Frustrating spins 1/2 on a polyhedron of 10 triangles and 2 quadrilaterals

All 9 sites have spin s = 1/2. H = Σ J Sᵢ·Sⱼ over 19 bonds:
J = 1 on 1–2, 1–9, 2–3, 2–4, 2–7, 3–9, 4–6, 4–9, 5–6, 5–9, 6–7, 6–8, 7–9, 8–9
J = x on 1–7, 2–6, 3–4, 4–5, 7–8
As x rises from 0, bound the first point x* at which the ground state's total spin changes.

Bounds are rounded outwards (lower ones down, upper ones up), and the intercepts and slopes of the states' lines are rounded up. Percentages come from the printed bounds.

Write H = A + xB. For x ≤ 0, Lieb–Mattis applies to the sublattices {1,3,4,5,7,8} and {2,6,9}, of spins 6×1/2 = 3 and 3×1/2 = 3/2, so S = 3/2. Let E be the lowest energy with S = 3/2, and F that of the other 4 sectors. Certified diagonalization (<0.1 s) gives, at x = 0:
S | multiplets | energy ≥ | slope ⟨B⟩ ≤
1/2 | 42 | −4.122 | 0.588
3/2 | 48 | −4.914 | 1.148
5/2 | 27 | −2.983 | 1.188
7/2 | 8 | −0.323 | 1.233
9/2 | 1 | 3.499 | 1.251

Split B into solvable pieces, with S(…) summing spins:
  S₄·S(3,5) ≥ −(1/2)×(1 + 1) = −1; likewise S₇·S(1,8)
  S₂·S₆ ≥ −(1/2)×(1/2 + 1) = −0.75
So B ≥ −2×1 − 0.75 = −2.75. By Weyl, F ≥ −4.122 − 2.75x while E's state at x = 0 gives E ≤ −4.913 + 1.148x, so x* ≥ 0.791/3.898 ≥ 0.202.

E and F are concave, so they lie above their chords and below their states' lines ⟨A⟩ + x⟨B⟩. The spin holds while one of E's lines is under F's chords, and has changed once one of F's lines is under E's chords. A coarse scan first finds the spin changed at x = 1, so start there.
x = 1: E ≥ −3.833 with line −4.802 + 0.971x, and F ≥ −4.042 (S = 1/2) with line −1.635 − 2.406x.
  −4.802 + 0.971x minus F's chord is −0.68 at 0 and 0.211 at 1, so x* ≥ 1×0.68/0.891 ≥ 0.76.
  −1.635 − 2.406x minus E's chord is 3.279 at 0 and −0.208 at 1, so x* ≤ 1×3.279/3.487 ≤ 0.95.
x = 0.9: E ≥ −3.932 with line −4.836 + 1.006x, and F ≥ −3.973 (S = 1/2) with line −3.506 − 0.518x.
  −4.836 + 1.006x minus F's chord is −0.714 at 0 and 0.0424 at 0.9, so x* ≥ 0.9×0.714/0.7564 ≥ 0.849.
  −3.506 − 0.518x minus E's chord is 1.408 at 0 and −0.0402 at 0.9, so x* ≤ 0.9×1.408/1.4482 ≤ 0.876.
x = 0.86: E ≥ −3.9719 with line −4.8464 + 1.017x, and F ≥ −3.9527 (S = 1/2) with line −3.5275 − 0.4943x.
  [0, 0.86] is safe: at worst, at 0.86, −3.971 < −3.953.
  −4.8464 + 1.017x minus F's chord is −0.01908 at 0.86 and 0.0419 at 0.9, so x* ≥ 0.86 + 0.04×0.01908/0.06098 ≥ 0.8725.
  −3.5275 − 0.4943x minus E's chord is 0.019302 at 0.86 and −0.04037 at 0.9, so x* ≤ 0.86 + 0.04×0.019302/0.059672 ≤ 0.8730.

So 0.8725 ≤ x* ≤ 0.8730. The width is 0.057% of the lower end, and Weyl's bound reached 23% of that end. To first order in x, S = 1/2 would cross at (−4.122 + 4.914)/(1.148 − 0.588) ≈ 1.41. Classical spins start to cant near 0.833. Further diagonalization finds a ground state with S = 1/2 at x = 0.875, 1, 1.5, 2, 3, 5 and 10.